The scattering length of the potential (1 − r)²/(1 + r)⁸ in the s wave, bounded by its Born series

In the continuum in three dimensions, H = −∇² + g v(r) (ħ = 1, mass ½), with v(r) = (1 − r)²/(1 + r)⁸. At zero energy and ℓ = 0 the radial function R approaches 1 − a/r. How tightly do N Born terms confine a at g = 400 and g = −76, and what changes with v multiplied by 1/(1 + r)²?

Bounds are rounded outwards (lower ones down, upper ones up), as is the limit on the eigenvalues x, but coefficients in formulas go to the nearest. Percentages, except shares of μ, come from the printed numbers.

Expand r R = Σ(−g)ⁿfₙ from the free solution f₀ = y − 1, where y = 1 + r. Later orders are bounded and solve −fₙ₊₁″ = v fₙ with fₙ₊₁(0) = 0. Then a = m₀g − m₁g² + m₂g³ − …, with mₙ = fₙ₊₁(∞).

v f₀ = 1/y⁵ − 5/y⁶ + 8/y⁷ − 4/y⁸
f₁ = 1/210 − 1/(12y³) + 1/(4y⁴) − 4/(15y⁵) + 2/(21y⁶)
m₀ = 1/210 ≈ 0.004761905
v f₁ = 1/(210y⁶) − 2/(105y⁷) + 2/(105y⁸) − 1/(12y⁹) + 7/(12y¹⁰) − 8/(5y¹¹) + 227/(105y¹²) − 152/(105y¹³) + 8/(21y¹⁴)
f₂ = 163/7567560 − 1/(4200y⁴) + 1/(1575y⁵) − 1/(2205y⁶) + 1/(672y⁷) − 7/(864y⁸) + 4/(225y⁹) − 227/(11550y¹⁰) + 38/(3465y¹¹) − 2/(819y¹²)
m₁ = 163/7567560 ≈ 0.00002153931
m₂ ≈ 1.583031×10⁻⁷, m₃ ≈ 1.226726×10⁻⁹, m₄ ≈ 9.568559×10⁻¹², m₅ ≈ 7.471092×10⁻¹⁴, m₆ ≈ 5.834438×10⁻¹⁶

These are moments of a positive measure μ on the eigenvalues x of the Birman–Schwinger kernel K = √v (−∇²)⁻¹ √v, and a = ∫ g dμ/(1 + gx). Here Tr K = 1/84 ≈ 0.011905 and Tr K² = 1213/18918900 ≈ 0.000064116, which exceeds each x², so 0 < x < 1/124. For g > −124, Jensen's inequality for dμ shows that (g/210)/(1 + 163g/36036) is below a for repulsion and above it for attraction. For x dμ it gives a ≤ g/210 − (163g²/7567560)/(1 + 0.00734950g). For (1 − 124x)dμ, whose mean is (m₁ − 124m₂)/(m₀ − 124m₁) ≈ 0.000913291, it gives a ≥ 0.00235808g/(1 + 0.000913291g) + 0.00240383g/(1 + g/124). With m₀m₂ − m₁² ≈ 2.8988×10⁻¹⁰, m₀m₃ − m₁m₂ ≈ 2.4318×10⁻¹² and m₁m₃ − m₂² ≈ 1.3629×10⁻¹⁵, the two-point Gauss rule sharpens the first formula to (g/210 + 0.0000184081g²)/(1 + 0.00838895g + 4.70171×10⁻⁶ g²). Decimals are shown rounded, while these formulas, the Born sums and the bounds use unrounded ones. The tables use such rules for N moments, fixing nodes at the ends of the range as needed (Radau, Lobatto), and gaps are relative to a as found by direct integration.

At g = 400 the series diverges, its radius being below m₀/m₁ ≈ 221.1:
N | Born sum | lower | upper | gap
1 | 1.905 | 0.450 | 1.905 | 152%
2 | −1.542 | 0.678 | 1.090 | 43%
3 | 8.590 | 0.918 | 1.031 | 12%
4 | −22.81 | 0.9495 | 0.988 | 4.0%
5 | 75.17 | 0.9517 | 0.9573 | 0.59%
6 | −230.8 | 0.95559 | 0.9568 | 0.13%
7 | 725.1 | 0.955625 | 0.9557268 | 0.011%
Direct integration (uncertified) gives 0.9557186, so the upper bound has 84% of the slack at N = 4.

At g = −76 the sector has no bound state, since 76 < 124:
N | Born sum | lower | upper | gap
1 | −0.3619 | −0.935 | −0.361 | 87%
2 | −0.4863 | −0.684 | −0.551 | 20%
3 | −0.5558 | −0.6646 | −0.643 | 3.3%
4 | −0.5967 | −0.6602 | −0.65601 | 0.64%
5 | −0.6210 | −0.65687 | −0.656388 | 0.073%
6 | −0.6354 | −0.656447 | −0.65641261 | 0.0052%
Direct integration (uncertified) gives −0.65641319, so the four-term sum misses by 9.1% and the Gauss rule by 0.061%.

With v multiplied by 1/(1 + r)²:
v f₀ = 1/y⁷ − 5/y⁸ + 8/y⁹ − 4/y¹⁰
f₁ = 1/630 − 1/(30y⁵) + 5/(42y⁶) − 1/(7y⁷) + 1/(18y⁸)
m₀ = 1/630 ≈ 0.001587302
v f₁ = 1/(630y⁸) − 2/(315y⁹) + 2/(315y¹⁰) − 1/(30y¹³) + 53/(210y¹⁴) − 79/(105y¹⁵) + 139/(126y¹⁶) − 50/(63y¹⁷) + 2/(9y¹⁸)
f₂ = 701/96486390 − 1/(26460y⁶) + 1/(8820y⁷) − 1/(11340y⁸) + 1/(3960y¹¹) − 53/(32760y¹²) + 79/(19110y¹³) − 139/(26460y¹⁴) + 5/(1512y¹⁵) − 1/(1224y¹⁶)
m₁ = 701/96486390 ≈ 7.265273×10⁻⁶
m₂ = 619/15978146184, m₃ ≈ 2.096105×10⁻¹⁰
Now Tr K = 1/126 ≈ 0.0079365 and Tr K² = 541/17542980 ≈ 0.000030839, so 0 < x < 1/180. For g > −180, 0.000344282g/(1 + 8g/7659) + 0.00124302g/(1 + g/180) ≤ a ≤ g/630 − (701g²/96486390)/(1 + 3095g/580428). At g = 400 that is 0.2514 ≤ a ≤ 0.2639, around the integrated 0.25806, a gap of 4.8% instead of 12%. The Gauss rule (g/630 + 2.07705×10⁻⁶ g²)/(1 + 0.00588566g + 2.53293×10⁻⁶ g²) gives a ≥ 0.25727. Numerically, the largest x is 1/184.3 instead of 1/128.0, and its share of μ 83% instead of 54%.